Building Bazley's bound for ¹Σ⁺, ³Σ⁺ and ³Π in He₃H⁵⁺ (line, R = 2.5 bohr)

Two electrons move in the continuum around fixed nuclei: He(1), He(2), He(3) and H lie on a line in that order, with spacing R, where R = 2.5. In atomic units Ĥ = h₁ + h₂ + 1/r₁₂, with h = −∇²/2 − 2/r_He(1) − 2/r_He(2) − 2/r_He(3) − 1/r_H. Energies omit the nuclear repulsion, 2/2.5 + 2·4/2.5 + 2/5 + 4/5 + 2/7.5 ≈ 5.467. The point group is C∞v, of whose rotations about the z axis only multiples of 45° are used to sort the states. In each of the sectors ¹Σ⁺ (totally symmetric), ³Σ⁺ and ³Π (transforming like x), the levels are E₀ ≤ E₁ ≤ …, with each multiplet counted once. Which configurations carry the lower bound on E₀?

Bounds are rounded outwards (lower ones down, upper ones up), and M's diagonal is rounded up with a margin. Gaps and percentages come from the printed numbers.

The states of h below −1.12 are counted by the eigenvalues above 1 of its Birman–Schwinger kernel. Expanding that in 2024 Sturmians, with a bound on the rest, shows that eigenvalue number 25 is at most 0.996, so there are only 24: 10×σ + 5×π + 2×δ. Gaussian orbitals |i⟩ approximate those, and 3×σ + 2×π more, marked °, allow for correlation. Bounds on their residuals prove h ≥ Σ eᵢ|i⟩⟨i| − 1.12(1 − P), where P projects on all 31. These are the main ones used below, with their radius about the centre of charge, their mean inverse distance from each kind of centre (which shows where they sit) and their e:

orbital | √⟨r²⟩ | ⟨1/r_He(1)⟩ | ⟨1/r_He(2)⟩ | ⟨1/r_He(3)⟩ | ⟨1/r_H⟩ | e
1σ | 1.26 | 0.41 | 1.80 | 0.54 | 0.22 | −3.847
2σ | 1.93 | 0.26 | 0.57 | 1.84 | 0.37 | −3.588
3σ | 3.17 | 1.93 | 0.50 | 0.24 | 0.14 | −3.346
4σ | 2.65 | 0.33 | 0.55 | 0.59 | 0.49 | −2.128
1π | 2.1 | 0.33 | 0.60 | 0.43 | 0.22 | −2.101
5σ | 3.5 | 0.30 | 0.38 | 0.57 | 0.73 | −1.945
6σ | 2.6 | 0.44 | 0.69 | 0.36 | 0.19 | −1.877
2π | 2.8 | 0.37 | 0.41 | 0.47 | 0.26 | −1.812
3π | 3.4 | 0.44 | 0.40 | 0.34 | 0.24 | −1.527
4π | 3.8 | 0.24 | 0.33 | 0.30 | 0.19 | −1.257
11σ° | 3.1 | 0.74 | 0.62 | 0.64 | 0.23 | −1.058
7π° | 3.0 | 0.30 | 0.79 | 0.43 | 0.21 | −0.697

Without repulsion a configuration has its bare energy, the sum of its e. A state with an electron outside P is only known to lie above −3.847 − 1.12 = −4.967, a ceiling on every bound from these orbitals. Bazley's projection restores part of the repulsion: by Cauchy–Schwarz, 1/r₁₂ is at least the operator that is (Q r₁₂ Q)⁻¹ on a set Q of configurations and 0 elsewhere, so that replacement lowers every level. A bound is set either by an eigenvalue of the matrix inside Q or by something left outside. Q starts from the lowest configuration. Each later step adds the lowest one outside if that holds the bound down, and otherwise the one that gains most at that step. The first few give a certificate: with their bare energies D on a diagonal and a rounded matrix M ≥ Q r₁₂ Q, completing squares in D + M⁻¹ − x leaves as many negative ones as there are eigenvalues below x. That is done with the exact M⁻¹ and shown rounded, without terms under 0.0005, and rounding M and x can leave it a little below the table's row for the same configurations. The conclusions use each table's last row, and not these short certificates.

¹Σ⁺ has 13·14/2 (σ⊗σ) + 7·8/2 (π⊗π) + 2·3/2 (δ⊗δ) = 122 configurations. From above, 256 correlated Gaussians give −7.0535, which leaves 0.6405 to recover from bare (1σ)².

added to Q | its bare energy | bound set by | E₀ ≥ | recovered
(1σ)² | −3.847 − 3.847 = −7.694 | 1σ 2σ | −7.435 | 40.4%
1σ 2σ | −3.847 − 3.588 = −7.435 | 1σ 3σ | −7.193 | 78.2%
1σ 3σ | −3.847 − 3.346 = −7.193 | (2σ)² | −7.176 | 80.9%
(2σ)² | −3.588 − 3.588 = −7.176 | Q's matrix | −7.104 | 92.1%
1σ 4σ | −3.847 − 2.128 = −5.975 | Q's matrix | −7.101 | 92.6%
1σ 6σ | −3.847 − 1.877 = −5.724 | Q's matrix | −7.099 | 92.9%
2σ 4σ | −3.588 − 2.128 = −5.716 | Q's matrix | −7.098 | 93.1%
all 122 |  | Q's matrix | −7.089 | 94.5%

For the first five, with x = −7.102:

rows of M | rows of M⁻¹, to four decimals | diagonal of D + M⁻¹ − x
1.401  −0.472  −0.385  0.306  0.040 | 0.8192  0.1641  0.1145  −0.0873  0.0139 | 0.2272
−0.472  2.114  −0.061  −0.601  −0.417 | 0.1641  0.5794  0.0473  0.1927  0.0688 | 0.2464
−0.385  −0.061  2.674  −0.198  0.149 | 0.1145  0.0473  0.3964  0.0503  −0.0203 | 0.3054
0.306  −0.601  −0.198  1.517  0.218 | −0.0873  0.1927  0.0503  0.7645  −0.0334 | 0.6905
0.040  −0.417  0.149  0.218  2.703 | 0.0139  0.0688  −0.0203  −0.0334  0.3842 | 1.5112

The quadratic form is about 1.511(v₅ + 0.009v₁ + 0.046v₂ − 0.013v₃ − 0.022v₄)² + 0.690(v₄ − 0.126v₁ + 0.282v₂ + 0.072v₃)² + 0.302(v₃ + 0.401v₁ + 0.113v₂)² + 0.185(v₂ + 0.944v₁)² + 0.0031v₁². Outside Q nothing is below 2σ 3σ at −6.934, so E₀ ≥ −7.102, against the table's −7.101. Ignoring everything outside Q, (1σ)² alone, with its own ⟨r₁₂⟩, would give the false −7.694 + 1/1.400 ≈ −6.980. Using only M's diagonal would give −6.980, which is 0.0735 above the upper bound.

³Σ⁺ has 13·12/2 (σ⊗σ) + 7·6/2 (π⊗π) + 2·1/2 (δ⊗δ) = 100 configurations. From above, 256 correlated Gaussians give −7.0217, which leaves 0.4133 to recover from bare 1σ 2σ.

added to Q | its bare energy | bound set by | E₀ ≥ | recovered
1σ 2σ | −3.847 − 3.588 = −7.435 | 1σ 3σ | −7.193 | 58.6%
1σ 3σ | −3.847 − 3.346 = −7.193 | Q's matrix | −7.069 | 88.6%
2σ 4σ | −3.588 − 2.128 = −5.716 | Q's matrix | −7.064 | 89.8%
2σ 3σ | −3.588 − 3.346 = −6.934 | Q's matrix | −7.061 | 90.5%
1σ 4σ | −3.847 − 2.128 = −5.975 | Q's matrix | −7.059 | 91.0%
2σ 5σ | −3.588 − 1.945 = −5.533 | Q's matrix | −7.058 | 91.2%
2σ 11σ° | −3.588 − 1.058 = −4.646 | Q's matrix | −7.057 | 91.5%
all 100 |  | Q's matrix | −7.052 | 92.7%

For the first three, with x = −7.067:

rows of M | rows of M⁻¹, to four decimals | diagonal of D + M⁻¹ − x
2.74  −0.12  −0.34 | 0.3719  0.0179  0.0497 | 0.0039
−0.12  2.83  −0.12 | 0.0179  0.3549  0.0188 | 0.2289
−0.34  −0.12  2.59 | 0.0497  0.0188  0.3935 | 1.7445

The quadratic form is about 1.744(v₃ + 0.028v₁ + 0.011v₂)² + 0.229(v₂ + 0.076v₁)² + 0.0012v₁². Outside Q nothing is below 2σ 3σ at −6.934, so E₀ ≥ −7.067, against the table's −7.064.

³Π has 13·7 (σ⊗π) + 7·2 (π⊗δ) = 105 configurations. From above, 256 correlated Gaussians give −5.4758, which leaves 0.4722 to recover from bare 1σ 1π.

added to Q | its bare energy | bound set by | E₀ ≥ | recovered
1σ 1π | −3.847 − 2.101 = −5.948 | 2σ 1π | −5.689 | 54.8%
2σ 1π | −3.588 − 2.101 = −5.689 | 1σ 2π | −5.659 | 61.2%
1σ 2π | −3.847 − 1.812 = −5.659 | Q's matrix | −5.524 | 89.8%
1σ 4π | −3.847 − 1.257 = −5.104 | Q's matrix | −5.520 | 90.6%
1σ 3π | −3.847 − 1.527 = −5.374 | Q's matrix | −5.516 | 91.5%
1π 6σ | −2.101 − 1.877 = −3.978 | Q's matrix | −5.513 | 92.1%
1σ 7π° | −3.847 − 0.697 = −4.544 | Q's matrix | −5.510 | 92.8%
all 105 |  | Q's matrix | −5.500 | 94.9%

For the first four, with x = −5.522:

rows of M | rows of M⁻¹, to four decimals | diagonal of D + M⁻¹ − x
2.35  −0.17  −0.16  −0.38 | 0.4364  0.0293  0.0261  0.0432 | 0.0104
−0.17  2.82  −0.29  −0.02 | 0.0293  0.3602  0.0372  0.0044 | 0.1932
−0.16  −0.29  2.93  0.04 | 0.0261  0.0372  0.3464  −0.0008 | 0.2094
−0.38  −0.02  0.04  3.83 | 0.0432  0.0044  −0.0008  0.2654 | 0.6834

The quadratic form is about 0.683(v₄ + 0.063v₁ + 0.006v₂ − 0.001v₃)² + 0.209(v₃ + 0.125v₁ + 0.178v₂)² + 0.187(v₂ + 0.131v₁)² + 0.0012v₁². Outside Q nothing is below 3σ 1π at −5.447, so E₀ ≥ −5.522, against the table's −5.520.

Taking out of the full Q every configuration with an orbital of one symmetry lowers the bounds by:

orbitals | ¹Σ⁺ | ³Σ⁺ | ³Π
σ | 0.605 (to bare (1σ)²) | 0.383 (to bare 1σ 2σ) | 0.448 (to bare 1σ 1π)
π | 0.003 | 0.001 | 0.448 (to bare 1σ 1π)
δ | under 0.001 | under 0.001 | 0.002

The full bounds took 38 s. In the vector that attains each (uncertified), the slack comes from the projected repulsion and from replacing h by e. Those two parts reach from the unrounded bound up to that vector's own true energy, and so need not add up to the gap to the Gaussians' upper bound. That gap is also given relative to the ionization energy (the ion's ground energy, from a separate trial function, less this level's upper bound: −3.832 + 7.053 = 3.221 for ¹Σ⁺, −3.832 + 7.021 = 3.189 for ³Σ⁺, −3.832 + 5.475 = 1.643 for ³Π).

sector | leading weights | true − projected repulsion | ⟨h₁ + h₂⟩ − bare | gap
¹Σ⁺ | 1σ 2σ 0.442, (1σ)² 0.427, (2σ)² 0.083 | 0.4330 − 0.4198 = 0.0132 | 0.0256 | 0.0355 (1.1%)
³Σ⁺ | 1σ 2σ 0.976, 2σ 3σ 0.016, 1σ 3σ 0.0050 | 0.3749 − 0.3701 = 0.0048 | 0.0259 | 0.0303 (0.95%)
³Π | 1σ 1π 0.915, 1σ 3π 0.019, 2σ 1π 0.018 | 0.4157 − 0.4062 = 0.0095 | 0.0171 | 0.0242 (1.5%)